Five protons and six neutrons in the 0f7/2 shell with J = 0 and J = 1 pairing: bounds on the lowest I = 11/2, T = 1/2 level

Five protons and six neutrons occupy one j = 7/2 orbit, a finite basis of 16 states, as in the simplest model of ⁵¹Mn on a ⁴⁰Ca core. In MeV,
H = −n₀ − 0.25 n₁,
where n_J counts the pairs of angular momentum J = 0, …, 7 (isospin 1 for even J, 0 for odd). Bound E, the lowest of the ten levels with total spin I = 11/2 and isospin T = 1/2.

Bounds are rounded outwards (lower ones down, upper ones up), and the certificate's collected terms down. Gaps and percentages come from the printed numbers.

⟨H⟩ depends only on the mean n_J ≥ 0, so minimizing it under any conditions that every state obeys bounds E from below. There are 11·10/2 = 55 pairs, so E ≥ 55·(−1) = −55. Written as a sum over pairs, T² fixes Y = n₀ + n₂ + n₄ + n₆ at T(T + 1)/2 + 3·11·9/8 = 75/2. Likewise I² fixes X = 2 n₁ + 6 n₂ + 12 n₃ + 20 n₄ + 30 n₅ + 42 n₆ + 56 n₇ at I(I + 1) + 11·9·j(j + 1) = 143/4 + 6237/4 = 1595. These sum rules give −22.86, at n₀ = 160/7, n₆ = 205/14 and n₇ = 35/2.

The square of the rank-k multipole operator (k = 2, …, 7) can't be negative. Recoupled into pairs, it is G_k = 11 + 2 Σ R_k(J) n_J ≥ 0, with R_k(J) = −8(−1)^J{7/2 7/2 J; 7/2 7/2 k} (a 6j symbol). The isovector one (k ≥ 1) is G′_k = 33 + 2 (Σ_(J even) − 3 Σ_(J odd)) R_k(J) n_J ≥ 0. The five holes form pairs too. In a channel of w = 2J + 1 (singlet) or 3(2J + 1) (triplet) states, reordering the operators counts h_J = n_J + w(1 − 2·11/16) ≥ 0 of them, so n₀ ≥ 9/8, n₁ ≥ 9/8, n₂ ≥ 45/8, n₃ ≥ 21/8, n₄ ≥ 81/8, n₅ ≥ 33/8, n₆ ≥ 117/8 and n₇ ≥ 45/8. The SO(5) quasi-spin Casimir gives n₀ = [(11 − v)(11 − v)/4 + t(t + 1) − 3/4]/8 at seniority v and reduced isospin t. State counting allows (v, t) = (3, 3/2), (3, 1/2) and (5, 1/2), with n₀ = 19/8, 2 and 9/8, so n₀ ≤ 19/8.

Of these 22 inequalities the minimum violates 13. Each step imposes the violated one that raises the bound most. Only the closest runners-up are named, and bounds come from the unrounded minima.
1. Imposing n₀ ≤ 19/8 gives E ≥ −6.36, at n₀ = 19/8, n₁ ≈ 15.93, n₆ = 281/8 and n₇ = 113/72. In its place, G₅ (which was −38) would give −11.29, G₃ (which was −42) would give −13.66 and G₇ (which was −35) would give −14.12.
2. G′₇ = 33 − (12870 n₀ + 30030 n₁ + 6006 n₂ + 8190 n₃ + 910 n₄ + 630 n₅ + 30 n₆ + 6 n₇)/6435 is −46.3 there. Imposing G′₇ ≥ 0 gives E ≥ −3.74, at n₀ = 19/8, n₁ ≈ 5.43, n₄ ≈ 11.51, n₅ ≈ 12.07 and n₆ ≈ 23.61. In its place, G₃ (which was −49) would give −4.43, G′₂ (which was −67) would give −4.74 and n₄ ≥ 81/8 would give −5.33.
3. Imposing n₂ ≥ 45/8 gives E ≥ −3.51, at n₀ = 19/8, n₁ ≈ 4.53, n₂ = 45/8, n₄ ≈ 3.46, n₅ ≈ 12.97 and n₆ ≈ 26.04. In its place, n₃ ≥ 21/8 would give −3.58.
4. Imposing n₃ ≥ 21/8 gives E ≥ −3.35, at n₀ = 19/8, n₁ ≈ 3.89, n₂ = 45/8, n₃ = 21/8, n₄ ≈ 2.12, n₅ ≈ 10.98 and n₆ ≈ 27.38. In its place, G₃ (which was −24) would give −3.48.
5. G₃ = 11 − (462 n₀ + 286 n₁ + 22 n₂ − 186 n₃ − 202 n₄ + 6 n₅ + 238 n₆ − 98 n₇)/231 is −23.6 there. Imposing G₃ ≥ 0 gives E ≥ −3.32, at n₀ = 19/8, n₁ ≈ 3.76, n₂ = 45/8, n₃ = 21/8, n₄ ≈ 12.42, n₅ ≈ 2.53, n₆ ≈ 17.08 and n₇ ≈ 8.58. In its place, n₄ ≥ 81/8 would give −3.33.
6. G′₂ = 33 + (210 n₀ − 510 n₁ + 98 n₂ − 30 n₃ − 70 n₄ + 330 n₅ − 70 n₆ − 294 n₇)/105 is −11.8 there. Imposing G′₂ ≥ 0 gives E ≥ −3.14, at n₀ = 19/8, n₁ = 106/35, n₂ = 45/8, n₃ = 21/8, n₄ = 731/60, n₅ ≈ 4.257, n₆ ≈ 17.317 and n₇ = 296/39. In its place, n₅ ≥ 33/8 would give −3.15.
7. G₅ = 11 − (6006 n₀ + 286 n₁ − 3146 n₂ + 78 n₃ + 2678 n₄ − 2178 n₅ + 742 n₆ − 98 n₇)/3003 is −0.022 there. Imposing G₅ ≥ 0 gives E ≥ −3.14, at n₀ = 19/8, n₁ ≈ 3.026, n₂ ≈ 5.639, n₃ = 21/8, n₄ ≈ 12.173, n₅ ≈ 4.252, n₆ ≈ 17.313 and n₇ ≈ 7.597.
Now all 22 hold, and G′₇ and n₂ ≥ 45/8 are no longer tight. For a certificate, subtract the conditions with rounded multipliers, collect terms, and give all 55 pairs the lowest coefficient:
H ≥ H − 0.8167 (19/8 − n₀) − 0.07857 h₃ − 0.04297 G₃ − 0.01172 G′₂ − 0.03192 G₅ − 0.08542 (Y − 75/2) − 0.002785 (X − 1595)
≥ 4.7013 − 0.1424 n₀ − 0.1425 n₁ − 0.1425 n₂ − 0.1425 n₃ − 0.1425 n₄ − 0.1425 n₅ − 0.1425 n₆ − 0.1425 n₇
≥ 4.7013 − 55·0.1425 ≥ −3.14.
Leaving out one group at a time, the linear program falls to −3.97 without seniority, to −3.34 without the hole pairs, to −3.32 without the odd-rank G_k and to −3.15 without the G′_k, and can spare the even-rank G_k.

Trial states in this sector bound E from above. One of greatest G₂, with n_J ≈ 2.03, 1.80, 7.54, 3.13, 11.47, 4.47, 16.46, 8.11, gives E ≤ −2.48. The best I = 11/2, T = 1/2 vector in 69 determinants (20 ms), with n_J ≈ 2.36, 1.56, 6.91, 3.33, 11.28, 5.12, 16.94, 7.49, gives E ≤ −2.75. The best vector's excess of 0.39 MeV over −3.14 comes from the certificate's terms (multiplier times value in the unrounded state), led by 0.01172·12.0 for G′₂ (36%), 0.03192·2.99 for G₅ (24%), 0.04297·1.83 for G₃ (20%), 0.07857·0.704 for h₃ (14%) and 0.8167·0.0118 for (19/8 − n₀) (2%). The other 4% is rounding and smaller terms.

For O of the form a†a†a† (T1) or a†a†a (T2), the three-body terms of O†O + OO† ≥ 0 cancel, which leaves 37 matrix conditions on the n_J, of size ≤ 8. Step 7 violates 13, above all T2 at rank 3/2 and isospin 1/2. That one implies −74 n₀ − 101 n₁ + 99 n₂ + 50 n₃ − 18 n₄ + 118 n₅ − 30 n₆ − 26 n₇ ≥ 0, where step 7 has −226, and this cut alone gives −3.00. With all 37, a minimum (uncertified) has n_J ≈ 2.38, 2.29, 6.66, 2.63, 11.72, 4.75, 16.74, 7.84.
conditions | E ≥ | gap | time
sum rules | −22.86 | 1915% | <1 ms
linear program | −3.14 | 37% | 2 ms
+ T1 | −3.14 | 37% | 20 ms
+ T2 | −2.95 | 19% | 50 ms
Gaps to the upper bound are shares of the 1.05 MeV of binding below −1.70, the mean energy of all T = 1/2 states. So −2.95 ≤ E ≤ −2.75 MeV, with the lower bound from the T2 row, whose own certificate isn't printed.

Nearby spins have these numbers of levels, two lower bounds and upper bound.
I | levels | linear program | + T1, T2 | E ≤
3/2 | 6 | −3.23 | −3.04 | −2.77
5/2 | 8 | −3.21 | −3.03 | −2.78
7/2 | 10 | −3.76 | −3.64 | −3.49
9/2 | 10 | −3.17 | −2.98 | −2.75
11/2 | 10 | −3.14 | −2.95 | −2.75
13/2 | 9 | −2.77 | −2.60 | −2.36
15/2 | 8 | −3.05 | −2.87 | −2.72
17/2 | 6 | −2.67 | −2.50 | −2.34
The lowest T = 1/2 level lies at or below −3.49. Run on all 14 possible spins, listed or not, the linear program proves that it has I = 7/2, the least bound among the rest being −3.23 at I = 3/2.